Choosing moments to bound the energy of a seven-site cluster with 12 bonds in the attractive Hubbard model

The seven sites have one orbital each, and the 12 bonds are 1–2–…–7, 1–7, 2–4, 2–6, 2–7, 3–7 and 5–7. The Hamiltonian is H = −t Σ hᵢⱼ + U Σ nᵢ↑nᵢ↓, where hᵢⱼ = Σσ (c†ᵢσ cⱼσ + h.c.) hops along a bond. Here t = −1 and U = −6, so energies are in units of |t|.

E₀ is the lowest energy of this finite lattice model with eight electrons. Which of 10 families of constraints raise a lower bound on it most cheaply?

Bounds are rounded outwards (lower ones down, upper ones up), and in the table of candidates, shares between 1.5% and 2% are rounded down. Unless stated otherwise, gaps and percentages come from the printed numbers.

The one-electron levels are −2.247, −2, −0.555, −0.377, 0.726, 0.802 and 3.651, so eight free electrons close a shell below a gap of 1.103, at a total of −10.36. With the interaction, the best determinant found gives E₀ ≤ −27.055, and a Lanczos vector of spin 0 over 1225 determinants gives E₀ ≤ −28.231. Their difference, 1.176, serves as the correlation energy.

A ground state makes the matrix ⟨A†B⟩ positive semidefinite for A, B in any list of operators, and has ⟨A†(Σnᵢ − 8)⟩ = 0, so the least ⟨H⟩ under these conditions is a lower bound. The first list has 1, cᵢσ, nᵢ, nᵢ↑nᵢ↓, cᵢ↑cᵢ↓, the spins Sᵢ and their adjoints. Averaging over spin rotations and the symmetry (2↔7, 3↔6, 4↔5) leaves 89 unknown moments, and the bound is −34.359, which up to rounding is the free value plus U for four pairs. No state has the optimal moments found. They make site 2 empty, single and double with probabilities p₀ = 0.341, p₁ = 0.000 and p₂ = 0.659, for which Cauchy–Schwarz limits √(⟨h₁₂⟩² + ⟨h₂₃⟩² + ⟨h₂₄⟩² + ⟨h₂₆⟩² + ⟨h₂₇⟩²) to √(8p₁)(√p₀ + √p₂) = 0.00, yet they have √(1.067² + 1.100² + 0.557² + 0.133² + 0.935²) = 1.88.

At site 3 the equations of motion are
  [c₃↑, H] = c₂↑ + c₄↑ + c₇↑ − 6n₃↓c₃↑,
  [n₃↓c₃↑, H] = −6n₃↓c₃↑ + (n₃↓c₂↑ − S⁻₃c₂↓ + c†₂↓c₃↑c₃↓) + (n₃↓c₄↑ − S⁻₃c₄↓ + c†₄↓c₃↑c₃↓) + (n₃↓c₇↑ − S⁻₃c₇↓ + c†₇↓c₃↑c₃↓).
They suggest some of these 10 candidates, each taken together with adjoints, spin-rotated images and i ↔ j:
- Hubbard operators: nᵢ↓cᵢ↑ on the 7 sites
- spin-flip hops: c†ᵢ↑cⱼ↓ on the 12 bonds
- singlet pairs: cᵢ↑cⱼ↓ − cᵢ↓cⱼ↑ on the 12 bonds
- spin-dressed electrons: Sᶻᵢcⱼ↑ + S⁻ᵢcⱼ↓ on the 12 bonds
- pair-dressed holes: c†ⱼ↓cᵢ↑cᵢ↓ on the 12 bonds
- spin-3/2 operators: S⁺ᵢcⱼ↓ on the 12 bonds
- spin twists: Sᵢ×Sⱼ on the 12 bonds
- distant pair dressings: c†ₖ↓cᵢ↑cᵢ↓ on the 9 pairs i, k two bonds apart
- distant pairs: cᵢσ cₖσ′ on the 9 pairs i, k two bonds apart
- three-site density matrices: ρ ⪰ 0 on the 23 connected triples

Each round tries every candidate left. The table gives the share of the remaining gap that it closes, and in brackets the moments that it adds. Of those that close at least 2% and a third of the round's largest share, the best per added moment is kept. A row ends when its family is kept. We stop after six rounds. Figures for sets whose bounds aren't printed use unrounded values.

candidate | round 1 | round 2 | round 3 | round 4 | round 5 | round 6
Hubbard operators | 85% (33)
spin-flip hops | 59% (115) | 0% (103) | 1.5% (103) | 1.9% (78) | 6% (43)
singlet pairs | 0% (79) | 0% (67) | <0.1% (44) | 0% (36) | 0% (19) | 0% (19)
spin-dressed electrons | 60% (200) | 12% (226) | 10% (348) | 29% (392) | 18% (271) | 15% (271)
pair-dressed holes | 0% (177) | 16% (225) | 23% (387)
spin-3/2 operators | 0% (186) | 0% (172) | 0% (172) | 0.1% (155) | 3% (70) | 1% (70)
spin twists | 0% (36) | 0% (36) | <0.1% (36) | 0% (36) | 0.3% (19) | 1% (53)
distant pair dressings | 0% (114) | 13% (150)
distant pairs | 0% (72) | 0% (63) | 7% (39) | 0.1% (30) | 0% (30) | 0% (17)
three-site density matrices | 75% (823) | 32% (790) | 31% (754) | 43% (581)

round | added | moments | largest block | seconds for the kept set | E₀ ≥ | gap/correlation energy
1 | Hubbard operators | 122 | 8 | 0.04 | −29.124 | 76%
2 | distant pair dressings | 272 | 17 | 0.1 | −29.005 | 66%
3 | pair-dressed holes | 659 | 29 | 0.6 | −28.826 | 51%
4 | three-site density matrices | 1240 | 29 | 2.1 | −28.569 | 29%
5 | spin-flip hops | 1283 | 29 | 2.2 | −28.550 | 27%
6 | spin-dressed electrons | 1554 | 41 | 3.2 | −28.502 | 23%

The pair-dressed holes work together with the Hubbard operators: they raise the bound by under 0.001 in round 1, but by 0.140 in round 2. Once the Hubbard operators are in, the gain from three-site density matrices falls from 4.581 to 0.290. Leaving one family out of the final set multiplies its gap by 1.95 (Hubbard operators), 1.15 (distant pair dressings), 1.58 (pair-dressed holes), 1.54 (three-site density matrices), 1.02 (spin-flip hops) and 1.18 (spin-dressed electrons).

Here are some uncertified moments of the optima found, beside the symmetry-averaged trial state's. Spin correlations are left out where the energy needn't fix them yet.

moment | round 1 | round 2 | round 6 | trial state
⟨n₁⟩ | 1.154 | 1.152 | 0.995 | 0.879
⟨n₂⟩ | 1.232 | 1.244 | 1.330 | 1.383
⟨n₃⟩ | 1.223 | 1.211 | 1.185 | 1.191
⟨n₄⟩ | 0.968 | 0.969 | 0.988 | 0.986
⟨n₁↑n₁↓⟩ | 0.530 | 0.528 | 0.443 | 0.382
⟨n₂↑n₂↓⟩ | 0.528 | 0.536 | 0.571 | 0.597
⟨n₃↑n₃↓⟩ | 0.550 | 0.544 | 0.525 | 0.526
⟨n₄↑n₄↓⟩ | 0.425 | 0.426 | 0.428 | 0.427
⟨h₁₂⟩ | −0.718 | −0.711 | −0.704 | −0.706
⟨h₂₃⟩ | −0.731 | −0.721 | −0.697 | −0.678
⟨h₂₄⟩ | −0.576 | −0.562 | −0.520 | −0.504
⟨h₂₆⟩ | −0.496 | −0.477 | −0.422 | −0.360
⟨h₂₇⟩ | −0.635 | −0.608 | −0.651 | −0.651
⟨S₁·S₂⟩ | – | – | −0.035 | −0.035
⟨S₂·S₃⟩ | – | – | −0.034 | −0.034
⟨S₂·S₄⟩ | – | – | −0.022 | −0.023
⟨S₂·S₆⟩ | – | – | −0.015 | −0.014

The mean occupations per one-electron orbital, each rounded on its own, are:

level | round 1 | round 2 | round 6 | trial state
−2.247 | 1.845 | 1.820 | 1.815 | 1.780
−2.000 | 1.881 | 1.860 | 1.824 | 1.795
−0.555 | 1.500 | 1.516 | 1.581 | 1.653
−0.377 | 1.376 | 1.391 | 1.405 | 1.368
0.726 | 0.642 | 0.643 | 0.565 | 0.570
0.802 | 0.661 | 0.655 | 0.630 | 0.623
3.651 | 0.096 | 0.115 | 0.179 | 0.212

With the multipliers checked in interval arithmetic, the families kept give −28.502 ≤ E₀ ≤ −28.231. For other values of U, here is the bracket with the first list and Hubbard operators, and the share of it that one more family closes.

U | −8 | −2 | 1 | 2 | 4 | 8 | 16
E₀ ≤ | −35.376 | −15.485 | −8.153 | −6.177 | −2.808 | 2.587 | 11.622
E₀ ≥ | −36.318 | −15.788 | −8.252 | −6.513 | −3.624 | 1.324 | 10.207
spin-flip hops | 0% | 0% | 0% | 0% | 0% | 0% | 0%
singlet pairs | 0% | 0% | 0% | 0% | 0% | 0% | 0%
spin-dressed electrons | 10% | 24% | 60% | 63% | 64% | 64% | 63%
pair-dressed holes | 16% | 18% | 14% | 10% | 7% | 5% | 3%
spin-3/2 operators | 0% | 0% | 0% | 0% | 0% | 0% | 0%
spin twists | 0% | 0% | 0% | 0% | 0% | 0% | 0%
distant pair dressings | 11% | 20% | 17% | 14% | 10% | 7% | 5%
distant pairs | 0% | 0% | 0% | 0% | 0% | 0% | 0%
three-site density matrices | 38% | 21% | 28% | 28% | 35% | 44% | 54%